The fourth gap of the optical superlattice −3 cos 2x − 6 cos 4x

An atom on the infinite line has H = −d²/dx² + V with V = −3 cos 2x − 6 cos 4x, of period π, in recoil units. Bound the gap between bands 4 and 5.

Bounds are rounded outwards (lower ones down, upper ones up). Percentages, and bounds on the gap for this V, come from the printed numbers.

V is even, so by Floquet theory gap n lies between the levels aₙ and bₙ that grow out of cos nx and sin nx. Here they are a₄ and b₄, of period π. Adding the amplitudes gives V ≥ v = −9.

a₄ is the third level among 1, cos 2x, cos 4x, …, where
V × 1 = −3 cos 2x − 6 cos 4x
V cos 2x = −1.5 − 3 cos 2x − 1.5 cos 4x − 3 cos 6x
V cos 4x = −3 − 1.5 cos 2x − 1.5 cos 6x − 3 cos 8x
V cos 6x = −3 cos 2x − 1.5 cos 4x − 1.5 cos 8x − 3 cos 10x
V cos 8x = −3 cos 4x − 1.5 cos 6x − 1.5 cos 10x − 3 cos 12x
Twice the mean of f(H − E)g, for f and g up to cos 8x, is the matrix

  [−2E, −3, −6, 0, 0]
  [−3, 1 − E, −1.5, −3, 0]
  [−6, −1.5, 16 − E, −1.5, −3]
  [0, −3, −1.5, 36 − E, −1.5]
  [0, 0, −3, −1.5, 64 − E]

At E = 16.8373 its pivots in Gaussian elimination (exact in sign) are −33.7, −15.6, 0.292, 13.8 and −0.0169. As three are negative, min–max gives a₄ < 16.8373. On the omitted waves H − E ≥ q² + v − E, where q ≥ 10 is the wave number. So the Schur complement is at least the matrix minus Σ uuᵀ/(q² + v − E), with u each wave's column of couplings. For the lower bound take E = 16.8356:

omitted | u | denominator
cos 10x | (0, 0, 0, −3, −1.5) | 100 − 9 − 16.8356 = 74.1644
cos 12x | (0, 0, 0, 0, −3) | 144 − 9 − 16.8356 = 118.1644

The entries that change are
(4, 4): 19.1644 − 9/74.1644 ≈ 19.04305
(4, 5): −1.5 − 4.5/74.1644 ≈ −1.56068
(5, 5): 47.1644 − 2.25/74.1644 − 9/118.1644 ≈ 47.05790

The pivots become −33.7, −15.6, 0.293, 13.7 and 0.0194. As only two are negative, a₄ ≥ 16.8356.

b₄ is the second level among sin 2x, sin 4x, sin 6x, …, where
V sin 2x = 3 sin 2x − 1.5 sin 4x − 3 sin 6x
V sin 4x = −1.5 sin 2x − 1.5 sin 6x − 3 sin 8x
V sin 6x = −3 sin 2x − 1.5 sin 4x − 1.5 sin 8x − 3 sin 10x
V sin 8x = −3 sin 4x − 1.5 sin 6x − 1.5 sin 10x − 3 sin 12x
V sin 10x = −3 sin 6x − 1.5 sin 8x − 1.5 sin 12x − 3 sin 14x
Up to sin 10x the matrix is

  [7 − E, −1.5, −3, 0, 0]
  [−1.5, 16 − E, −1.5, −3, 0]
  [−3, −1.5, 36 − E, −1.5, −3]
  [0, −3, −1.5, 64 − E, −1.5]
  [0, 0, −3, −1.5, 100 − E]

At E = 16.0045 its pivots are −9.00, 0.245, 16.9, 0.175 and −4.91. As two are negative, b₄ < 16.0045. For the lower bound take E = 16.0041:

omitted | u | denominator
sin 12x | (0, 0, 0, −3, −1.5) | 144 − 9 − 16.0041 = 118.9959
sin 14x | (0, 0, 0, 0, −3) | 196 − 9 − 16.0041 = 170.9959

The entries that change are
(4, 4): 47.9959 − 9/118.9959 ≈ 47.92027
(4, 5): −1.5 − 4.5/118.9959 ≈ −1.53782
(5, 5): 83.9959 − 2.25/118.9959 − 9/170.9959 ≈ 83.92436

The pivots become −9.00, 0.246, 16.9, 0.200 and 4.60. As only one is negative, b₄ ≥ 16.0041.

So 0.8311 ≤ a₄ − b₄ ≤ 0.8332. With other numbers of waves in each sector:

waves | b₄ | a₄ | uncertainty/gap | time
3 | [15.96, 16.20] | [16.74, 17.12] | 75% | 2 ms
4 | [16.0040, 16.0052] | [16.79, 17.03] | 29% | 2 ms
5 | [16.00414, 16.00446] | [16.8356, 16.8373] | 0.24% | 2 ms
6 | [16.00416563, 16.00416647] | [16.83579, 16.83613] | 0.041% | 2 ms
7 | [16.00416566, 16.00416576] | [16.8358185, 16.8358197] | 0.00016% | 2 ms

The gap therefore lies in [0.83165274, 0.83165404].

Perturbatively, a₄ − b₄ is about twice the amplitude for scattering from wave number −4 to 4. Keeping only forward steps:
−4 → −2 → 0 → 2 → 4: (−1.5)×(−1.5)×(−1.5)×(−1.5)/(12×16×12) ≈ 0.002197
−4 → −2 → 0 → 4: (−1.5)×(−1.5)×(−3)/(12×16) ≈ −0.03516
−4 → −2 → 2 → 4: (−1.5)×(−3)×(−1.5)/(12×12) ≈ −0.04688
−4 → 0 → 2 → 4: (−3)×(−1.5)×(−1.5)/(16×12) ≈ −0.03516
−4 → 0 → 4: (−3)×(−3)/16 ≈ 0.5625
Twice their sum is about 0.895, which is 1.08 times the true value.

Changing one amplitude:

amplitude of cos 4x | a₄ − b₄
6 | [1.25, 1.26]
0 | [0.00432, 0.00433]
−3 | [0.163, 0.164]
−6 | [0.831, 0.832]
−12 | [3.24, 3.25]
−18 | [6.39, 6.40]